Ising model on the compressed body-centred tetragonal lattice, with J₁, J₂, J₄, W₁, W₂ and h

The infinite compressed body-centred tetragonal lattice consists of the integer points (x, y, z) with all three coordinates even or all odd, with metric R² = 2x² + 2y² + z². Each site has a spin σ = ±1, and H = Σ J σᵢσⱼ + Σ W σᵢσⱼσₖ − Σ h σᵢ, counting each pair once, with couplings labelled by symmetry class. W₁ acts on every image of the triangle (0,0,0), (1,1,1), (0,0,2) (4 per site). W₂ acts on every image of the triangle (0,0,0), (2,0,0), (1,1,1) (8 per site).

class | R² | example | pairs per site
1 | 4 | (0,0,0) to (0,0,2) | 1
2 | 5 | (0,0,0) to (1,1,1) | 4
4 | 12 | (0,0,0) to (2,0,2) | 4

Bound the ground-state energy per site, E₀, for (J₁, J₂, J₄, W₁, W₂, h) = (−5, 3, 1, 1, 1, 51), (8, 6, 1, −3, −1, 26) and (3, 2, 1, −1, −1, 10).

With spatial averages M = ⟨σ⟩, C = ⟨σᵢσⱼ⟩ and T = ⟨σᵢσⱼσₖ⟩, the energy per site is E = J₁C₁ + 4J₂C₂ + 4J₄C₄ + 4W₁T₁ + 8W₂T₂ − hM. An inequality that holds in every state of a small cluster can be averaged over all the cluster's symmetry images. That makes it a linear constraint on these moments in any configuration, periodic or not. Below, a, b, c, … are the values on a cluster's sites, in order, and brackets give the classes of their pairs. Each step adds a constraint that the last optimum violates, and minimizes E again. The steps were picked from a wider search, with the final certificate known.

For (−5, 3, 1, 1, 1, 51), E = −51M − 5C₁ + 12C₂ + 4C₄ + 4T₁ + 8T₂. Term by term, E ≥ −84 at the moments (M, C₁, C₂, C₄, T₁, T₂) = (1, 1, −1, −1, −1, −1).
On the pair a (0,0,0), b (1,1,1) [in class 2], L₁ = ⟨(1−a)(1−b)⟩ = 1 − 2M + C₂ ≥ 0. It was −2 at the last optimum; now linear programming gives E ≥ −60 at (1, 1, 1, −1, −1, −1).
On (0,0,0), (2,0,2) [in class 4], L₂ = ⟨(1−a)(1−b)⟩ = 1 − 2M + C₄ ≥ 0. It was −2; now E ≥ −52 at (1, 1, 1, 1, −1, −1).
On the triangle a (0,0,0), b (2,0,0), c (1,1,1), add these lines, whose means follow the arrows:
  −(a + b) → −2M
  −(ac + bc) → −2C₂
  2abc → 2T₂
Over 2³ states the least sum is −2, so L₃ = 1 − M − C₂ + T₂ ≥ 0. It was −2; now E ≥ −118/3 at (1/3, 1, −1/3, −1/3, −1, −1).
On (0,0,0), (1,1,1), (0,0,2) [ac in class 1; abc in T₁], ⟨(1−a)(1−b)(1+c) + (1+a)(1−b)(1−c)⟩ = 2 − 2M − 2C₁ + 2T₁, so L₄ = 1 − M − C₁ + T₁ ≥ 0. It was −4/3; now E ≥ −34 at (1/3, 1, −1/3, −1/3, 1/3, −1).
On the rhombus a (1,−1,−1), b (0,0,0), c (2,0,0), d (1,1,1), add:
  ad → C₄
  abc + bcd → 2T₂
Over 2⁴ states the least sum is −1, so L₅ = 1 + C₄ + 2T₂ ≥ 0. It was −4/3; now E ≥ −65/2 at (1/2, 1, 0, 0, 1/2, −1/2).
The certificate is E + 65/2 = (71/4)L₁ + (23/8)L₂ + (23/4)L₃ + 4L₄ + (9/8)L₅ + (1 − C₁), in which no term is negative. From above, a search of periodic cells suggests σ = −1 only at (0,0,0), with periods (0,0,2), (2,2,0), (2,−2,0) (4-site cell). Per cell 0 of 4, 8 of 16 and 8 of 16 pairs are antiparallel, which matches the optimum, so E₀ = −65/2.
Relative to the ordering energy (a uniformly random configuration’s energy minus this one’s), 65/2, the gap went 158%, 85%, 60%, 21%, 4.6%, 0, and dropping one constraint reopens it to 109% (L₁), 12% (L₂), 35% (L₃), 18% (L₄) or 4.6% (L₅). For general couplings the multipliers are (8J₂ − 8J₄ − 4W₁ + 8W₂ + h)/4 on L₁, (24J₄ + h − 8J₂ − 4W₁ − 24W₂)/8 on L₂, (8W₂ + h − 8J₂ − 8J₄ − 4W₁)/4 on L₃, 4W₁ on L₄, (8J₂ + 8J₄ + 4W₁ + 24W₂ − h)/8 on L₅ and −J₁ − 4W₁ on (1 − C₁). Varying h alone, the proof holds for 28 ≤ h ≤ 60. Above 60 the structure is beaten by σ = +1 everywhere, with moments (1, 1, 1, 1, 1, 1).

For (8, 6, 1, −3, −1, 26), E = −26M + 8C₁ + 24C₂ + 4C₄ − 12T₁ − 8T₂. With L₁ to L₅, E ≥ −56 at (0, −1, −1, −1, 1, 1).
On (0,0,0), (1,1,1), (2,0,2) [ab, bc in class 2; ac in 4], ⟨(a+b+c)²⟩ = 3 + 4C₂ + 2C₄ ≥ 1, as the sum is odd, so L₆ = 1 + 2C₂ + C₄ ≥ 0. It was −2; now E ≥ −48 at (0, −1, −1, 1, 1, 1).
On (0,0,0), (1,1,1), (0,0,2) [ac in 1; ab, bc in 2; abc in T₁], L₇ = ⟨(1−a)(1−b)(1−c)⟩ = 1 − 3M + C₁ + 2C₂ − T₁ ≥ 0. It was −3; now E ≥ −122/5 at (1/5, 1, −1/5, −3/5, 1, 1).
On the tetrahedron a (1,1,−1), b (0,0,0), c (2,0,0), d (1,1,1), add:
  −(b + c) → −2M
  2ad → 2C₁
  ab + ac + bd + cd → 4C₂
  −(abd + acd) → −2T₁
  −2(abc + bcd) → −4T₂
Over 2⁴ states the least sum is −2, so L₈ = 1 − M + C₁ + 2C₂ − T₁ − 2T₂ ≥ 0. It was −8/5; now E ≥ −18 at (1/5, 1, −1/5, −3/5, 1, 1/5).
On a (0,0,0), b (2,0,0), c (1,−1,1), d (1,1,1), e (0,0,2), add:
  −2(a + c + d) − 6(b + e) → −18M
  −2ae → −2C₁
  3(bc + bd + ce + de) + 2(ac + ad) → 16C₂
  8be → 8C₄
  2cd − 2ab → 0, in a further class 3, with R² = 8
  −3(ace + ade) → −6T₁
  −2acd − 3(abc + abd) → −8T₂
Over 2⁵ states the least sum is −10, so L₉ = 5 − 9M − C₁ + 8C₂ + 4C₄ − 3T₁ − 4T₂ ≥ 0. It was −28/5; now E ≥ −102/7 at (−1/7, −1/7, −1/7, −5/7, 1, −1/7).
On a (0,0,0), b (2,0,0), c (1,1,1), d (0,0,2), e (2,0,2), add:
  −(a + b + d + e) → −4M
  ac + bc + cd + ce → 4C₂
  2(ae + bd) → 4C₄
  −2(acd + bce) → −4T₁
  −2(abc + cde) → −4T₂
Over 2⁵ states the least sum is −4, so L₁₀ = 1 − M + C₂ + C₄ − T₁ − T₂ ≥ 0. It was −4/7; now E ≥ −14 at (−1/5, 3/5, −3/5, 1/5, 1, −1/5).
On the sites of L₉, add:
  −2(a + b + e) → −6M
  −2ae → −2C₁
  3(ce + de) + bc + bd → 8C₂
  4be → 4C₄
  2cd − 2ab → 0, in class 3
  −3(ace + ade) → −6T₁
  −(abc + abd) − 2acd → −4T₂
Over 2⁵ states the least sum is −6, so L₁₁ = 3 − 3M − C₁ + 4C₂ + 2C₄ − 3T₁ − 2T₂ ≥ 0. It was −8/5; now E ≥ −40/3 at (0, 0, −1/3, −1/3, 1/3, 0).
The certificate is E + 40/3 = (5/6)L₆ + (25/4)L₇ + (29/12)L₈ + (1/4)L₉ + (4/3)L₁₀ + (5/12)L₁₁. Take σ = −1 only where 3x + 3y + z ≡ 0, 1, 3, 4, 6, 10 mod 12 (12-site cell). Per cell 6 of 12, 32 of 48 and 32 of 48 pairs are antiparallel, which matches the optimum, so E₀ = −40/3.
Relative to the ordering energy, 40/3, the gap went 320%, 260%, 83%, 35%, 9.3%, 5.0%, 0, and dropping one constraint reopens it to 5.0% (L₆), 88% (L₇), 65% (L₈), 5.0% (L₉), 5.0% (L₁₀) or 5.0% (L₁₁). As T₁ = 1/3 + (1/6)L₆ − (1/4)L₇ + (1/12)L₈ + (1/4)L₉ − (1/3)L₁₀ − (5/12)L₁₁, any configuration within ε of E₀ has 1/3 − ε ≤ T₁ ≤ 1/3 + ε.

For (3, 2, 1, −1, −1, 10), E = −10M + 3C₁ + 8C₂ + 4C₄ − 4T₁ − 8T₂. With L₁ to L₁₁, E ≥ −8 at (0, 0, 0, −1, −1, 1).
On the sites of L₅, add:
  ad → C₄
  −(abc + bcd) → −2T₂
Over 2⁴ states the least sum is −1, so L₁₂ = 1 + C₄ − 2T₂ ≥ 0. It was −2; now E ≥ −51/7 at (1/7, −3/7, −1/7, −5/7, −1/7, 1/7).
The certificate is E + 51/7 = (1/14)L₆ + (18/7)L₇ + (4/7)L₈ + (1/7)L₉ + (3/7)L₁₀ + (41/14)L₁₂. Take σ = −1 only at (0,0,−2), (0,0,0), (1,1,1), (1,3,1), (0,0,4), (0,2,4), with periods (2,2,0), (2,−2,0), (1,1,7) (14-site cell). Per cell 10 of 14, 32 of 56 and 48 of 56 pairs are antiparallel, which matches the optimum, so E₀ = −51/7.
Relative to the ordering energy, 51/7, the gap went 9.8%, 0, and dropping one constraint reopens it to 0.65% (L₆), 24% (L₈), 5.2% (L₉), 2.9% (L₁₀) or 9.8% (L₁₂). Dropping just L₇ costs nothing. The simpler choice of σ = +1 everywhere has moments (1, 1, 1, 1, 1, 1), so the certificate's nonzero term is L₆ = 4, and it lies (1/14)·4 = 2/7 above the lower bound.

The searches whose results were kept took 0.4 s, with candidate clusters and inequalities already listed.